Ground-state bootstrap of a ring of quartic oscillators with one diagonal

On the whole of ℝ⁴, with ħ = 1, H = ½(p_x² + p_y² + p_z² + p_w²) + V and
  V = 0.1(x⁴ + y⁴ + z⁴ + w⁴) + [(x − w)⁴ + (x − y)⁴ + (x − z)⁴ + (y − z)⁴ + (z − w)⁴].
Bound the ground energy E₀ on both sides.

Bounds, including derived ones, are rounded outwards (lower ones down, upper ones up). Widths, growth factors and percentages come from the printed numbers, and keep two significant digits.

Expanded, V = 3.1x⁴ − 4x³y − 4x³z − 4x³w + 6x²y² + 6x²z² + 6x²w² − 4xy³ − 4xz³ − 4xw³ + 2.1y⁴ − 4y³z + 6y²z² − 4yz³ + 3.1z⁴ − 4z³w + 6z²w² − 4zw³ + 2.1w⁴. The ground state is invariant under (x, y, z, w) → (−x, −y, −z, −w), (y, w) → (w, y) and (x, z) → (z, x). The partial derivatives of V are
  V_x = 12.4x³ − 12x²y − 12x²z − 12x²w + 12xy² + 12xz² + 12xw² − 4y³ − 4z³ − 4w³
  V_y = −4x³ + 12x²y − 12xy² + 8.4y³ − 12y²z + 12yz² − 4z³
  V_z = −4x³ + 12x²z − 12xz² − 4y³ + 12y²z − 12yz² + 12.4z³ − 12z²w + 12zw² − 4w³
  V_w = −4x³ + 12x²w − 12xw² − 4z³ + 12z²w − 12zw² + 8.4w³
Stationarity, ⟨[H, O]⟩ = 0, gives
  O = xp_x: ⟨p_x²⟩ = 12.4⟨x⁴⟩ − 12⟨x³y⟩ − 12⟨x³z⟩ − 12⟨x³w⟩ + 12⟨x²y²⟩ + 12⟨x²z²⟩ + 12⟨x²w²⟩ − 4⟨xy³⟩ − 4⟨xz³⟩ − 4⟨xw³⟩
  O = yp_y: ⟨p_y²⟩ = −4⟨x³y⟩ + 12⟨x²y²⟩ − 12⟨xy³⟩ + 8.4⟨y⁴⟩ − 12⟨y³z⟩ + 12⟨y²z²⟩ − 4⟨yz³⟩
  O = xp_y − yp_x: −4⟨x⁴⟩ − 0.4⟨x³y⟩ + 12⟨x²yz⟩ + 12⟨x²yw⟩ − 3.6⟨xy³⟩ − 12⟨xy²z⟩ − 12⟨xyw²⟩ − 4⟨xz³⟩ + 4⟨y⁴⟩ + 4⟨yz³⟩ + 4⟨yw³⟩ = 0
  O = xp_w − wp_x: −4⟨x⁴⟩ − 0.4⟨x³w⟩ + 12⟨x²yw⟩ + 12⟨x²zw⟩ − 12⟨xy²w⟩ − 4⟨xz³⟩ − 12⟨xzw²⟩ − 3.6⟨xw³⟩ + 4⟨y³w⟩ + 4⟨z³w⟩ + 4⟨w⁴⟩ = 0
  O = yp_z − zp_y: −4⟨x³y⟩ + 4⟨x³z⟩ + 12⟨xy²z⟩ − 12⟨xyz²⟩ − 4⟨y⁴⟩ + 3.6⟨y³z⟩ + 0.4⟨yz³⟩ − 12⟨yz²w⟩ + 12⟨yzw²⟩ − 4⟨yw³⟩ + 4⟨z⁴⟩ = 0
  O = zp_w − wp_z: −4⟨x³z⟩ + 4⟨x³w⟩ + 12⟨xz²w⟩ − 12⟨xzw²⟩ + 4⟨y³w⟩ − 12⟨y²zw⟩ + 12⟨yz²w⟩ − 4⟨z⁴⟩ − 0.4⟨z³w⟩ − 3.6⟨zw³⟩ + 4⟨w⁴⟩ = 0
So E₀ = ⟨ε⟩, with ε = 9.3x⁴ − 12x³y − 12x³z − 12x³w + 18x²y² + 18x²z² + 18x²w² − 12xy³ − 12xz³ − 12xw³ + 6.3y⁴ − 12y³z + 18y²z² − 12yz³ + 9.3z⁴ − 12z³w + 18z²w² − 12zw³ + 6.3w⁴.

Every state has ⟨O†O⟩ ≥ 0, and the ground state also has ⟨O†[H, O]⟩ ≥ 0, as O cannot lower its energy. For O = ∂_x + W, with a polynomial W, these are ⟨P⟩ ≥ 0 and ⟨N⟩ ≥ 0, where
  P = xV_x + W² − W_x, N = ½V_xx − 2WV_x + 0.5|∇W|², and likewise in the other variables.

From below:
  O = ∂_x + 2.3x − 0.6y − 0.7z − 0.6w: P₁ = 12.4x⁴ − 12x³y − 12x³z − 12x³w + 12x²y² + 12x²z² + 12x²w² − 4xy³ − 4xz³ − 4xw³ + 5.29x² − 2.76xy − 3.22xz − 2.76xw + 0.36y² + 0.84yz + 0.72yw + 0.49z² + 0.84zw + 0.36w² − 2.3
  O = ∂_y − 0.6x + 1.9y − 0.6z − 0.2w: P₂ = −4x³y + 12x²y² − 12xy³ + 8.4y⁴ − 12y³z + 12y²z² − 4yz³ + 0.36x² − 2.28xy + 0.72xz + 0.24xw + 3.61y² − 2.28yz − 0.76yw + 0.36z² + 0.24zw + 0.04w² − 1.9
  O = ∂_z − 0.7x − 0.6y + 2.3z − 0.6w: P₃ = −4x³z + 12x²z² − 12xz³ − 4y³z + 12y²z² − 12yz³ + 12.4z⁴ − 12z³w + 12z²w² − 4zw³ + 0.49x² + 0.84xy − 3.22xz + 0.84xw + 0.36y² − 2.76yz + 0.72yw + 5.29z² − 2.76zw + 0.36w² − 2.3
  O = ∂_w − 0.6x − 0.2y − 0.6z + 1.9w: P₄ = −4x³w + 12x²w² − 12xw³ − 4z³w + 12z²w² − 12zw³ + 8.4w⁴ + 0.36x² + 0.24xy + 0.72xz − 2.28xw + 0.04y² + 0.24yz − 0.76yw + 0.36z² − 2.28zw + 3.61w² − 1.9
  ε − 0.5P₁ − 0.5P₂ − 0.5P₃ − 0.5P₄ = 3.1x⁴ − 4x³y − 4x³z − 4x³w + 6x²y² + 6x²z² + 6x²w² − 4xy³ − 4xz³ − 4xw³ + 2.1y⁴ − 4y³z + 6y²z² − 4yz³ + 3.1z⁴ − 4z³w + 6z²w² − 4zw³ + 2.1w⁴ − 3.25x² + 1.98xy + 2.5xz + 1.98xw − 2.185y² + 1.98yz + 0.04yw − 3.25z² + 1.98zw − 2.185w² + 4.2
This is 3 plus a sum of squares, whose exact Gram matrix has size 11.
Hence E₀ ≥ 3.

From above:
  O = ∂_x + 4x − 0.3y − 0.2z − 0.3w: N₅ = −99.2x⁴ + 103.44x³y + 100.96x³z + 103.44x³w − 103.2x²y² − 12x²yz − 14.4x²yw − 100.8x²z² − 12x²zw − 103.2x²w² + 39.2xy³ + 4.8xy²z + 7.2xy²w + 7.2xyz² + 7.2xyw² + 36.8xz³ + 7.2xz²w + 4.8xzw² + 39.2xw³ − 2.4y⁴ − 1.6y³z − 2.4y³w − 2.4yz³ − 2.4yw³ − 1.6z⁴ − 2.4z³w − 1.6zw³ − 2.4w⁴ + 18.6x² − 12xy − 12xz − 12xw + 6y² + 6z² + 6w² + 8.11
  O = ∂_y − 0.3x + 3.5y − 0.3z − 0.1w: N₆ = −2.4x⁴ + 35.2x³y − 2.4x³z − 0.8x³w − 91.2x²y² + 7.2x²yz + 2.4x²yw + 89.04xy³ − 14.4xy²z − 2.4xy²w + 7.2xyz² − 2.4xz³ − 58.8y⁴ + 89.04y³z + 1.68y³w − 91.2y²z² − 2.4y²zw + 35.2yz³ + 2.4yz²w − 2.4z⁴ − 0.8z³w + 6x² − 12xy + 12.6y² − 12yz + 6z² + 6.22
  O = ∂_z − 0.2x − 0.3y + 4z − 0.3w: N₇ = −1.6x⁴ − 2.4x³y + 36.8x³z − 2.4x³w + 7.2x²yz − 100.8x²z² + 7.2x²zw − 1.6xy³ + 4.8xy²z − 12xyz² + 100.96xz³ − 12xz²w + 4.8xzw² − 1.6xw³ − 2.4y⁴ + 39.2y³z − 2.4y³w − 103.2y²z² + 7.2y²zw + 103.44yz³ − 14.4yz²w + 7.2yzw² − 2.4yw³ − 99.2z⁴ + 103.44z³w − 103.2z²w² + 39.2zw³ − 2.4w⁴ + 6x² − 12xz + 6y² − 12yz + 18.6z² − 12zw + 6w² + 8.11
  O = ∂_w − 0.3x − 0.1y − 0.3z + 3.5w: N₈ = −2.4x⁴ − 0.8x³y − 2.4x³z + 35.2x³w + 2.4x²yw + 7.2x²zw − 91.2x²w² − 2.4xyw² − 2.4xz³ + 7.2xz²w − 14.4xzw² + 89.04xw³ − 0.8yz³ + 2.4yz²w − 2.4yzw² + 1.68yw³ − 2.4z⁴ + 35.2z³w − 91.2z²w² + 89.04zw³ − 58.8w⁴ + 6x² − 12xw + 6z² − 12zw + 12.6w² + 6.22
  −ε − 0.123N₅ − 0.149N₆ − 0.123N₇ − 0.149N₈ = 3.8136x⁴ − 5.55352x³y − 4.22928x³z − 5.55352x³w + 8.2824x²y² − 0.4824x²yz + 1.056x²yw + 6.7968x²z² − 0.4824x²zw + 8.2824x²w² − 5.89176xy³ + 0.9648xy²z − 0.528xy²w − 0.4824xyz² − 0.528xyw² − 4.22928xz³ − 0.4824xz²w + 0.9648xzw² − 5.89176xw³ + 3.0516y⁴ − 5.89176y³z + 0.34008y³w + 8.2824y²z² − 0.528y²zw − 5.55352yz³ + 1.056yz²w − 0.528yzw² + 0.34008yw³ + 3.8136z⁴ − 5.55352z³w + 8.2824z²w² − 5.89176zw³ + 3.0516w⁴ − 4.8138x² + 3.264xy + 2.952xz + 3.264xw − 3.3534y² + 3.264yz − 4.8138z² + 3.264zw − 3.3534w² − 3.84862
This is −6 plus a sum of squares, whose exact Gram matrix has size 11.
Hence E₀ ≤ 6.

Give weight 1 to x, y, z and w and weight 2 to each momentum. Both conditions, for all O up to a total weight, and stationarity, for products of two such O, form a semidefinite program in the moments. Its least and greatest ⟨H⟩ bound E₀, and its duals are checked exactly. The width between the bounds is relative to the zero-point energy, E₀ − min V ≈ 4.01.

constraints | free moments | lower | upper | width | seconds
⟨V⟩ with position moments only | 19 | 0 | none | — | 0.08
weight 2, without ⟨O†[H, O]⟩ ≥ 0 | 18 | 3.15 | none | — | 0.08
weight 2 (19 operators) | 18 | 3.15 | 5.27 | 0.53 | 0.1
weight 3 (55 operators) | 56 | 4.0033 | 4.101 | 0.024 | 0.5
weight 4 (140 operators) | 138 | 4.009809 | 4.0111 | 3.2×10⁻⁴ | 4
weight 5 (316 operators) | 322 | 4.0098461 | 4.00984766 | 3.9×10⁻⁷ | 88

Trial states give E₀ ≤ 4.64 (Hartree product) and E₀ ≤ 4.0098481 (15 oscillator states a variable). The bootstrap's upper bound passes the first at weight 3.

With constraints left out at weight 3, each bound's distance from the opposite end of the best interval, [4.0098461, 4.00984766], grows by the factor in brackets:

restriction | lower | upper
no O above weight 2 mixes variables | 3.58 (×66) | 4.72 (×7.8)
no O above weight 2 mixes three variables | 4.0026 (×1.1) | 4.102 (×1.0)
⟨O†O⟩ only without momenta | 1.46 (×390) | 5.10 (×12)
⟨O†[H, O]⟩ ≥ 0 only to weight 2, stationarity kept | 3.15 (×130) | 5.27 (×14)
⟨O†O⟩ only to weight 2 | 3.15 (×130) | 5.27 (×14)

The same constraints bound other means. The further columns are uncertified.

mean of | certified at weight 3 | a loose optimum at weight 2, without ⟨O†[H, O]⟩ ≥ 0 | Hartree product state
x² | [0.302, 0.316] | 0.37 | 0.15
y² | [0.326, 0.341] | 0.41 | 0.18
xy | [0.1673, 0.1767] | 0.20 | 0 within 10⁻⁴
yw | [0.137, 0.154] | 0.17 | 0 within 10⁻⁴
x⁴ | [0.269, 0.290] | 0.34 | 0.063
p_x² | [1.456, 1.494] | 1.17 | 1.69

The covariance of x and y is in [0.1673, 0.1767], so they are correlated. The variance of y is at least 0.326, so the dipole sum rule makes its polarizability at least 4 × 0.326² ≥ 0.425. A Gaussian with variances 0.15, 0.18, 0.15 and 0.18 gives E₀ ≤ 4.666, above the best upper bound by 16% of the zero-point energy.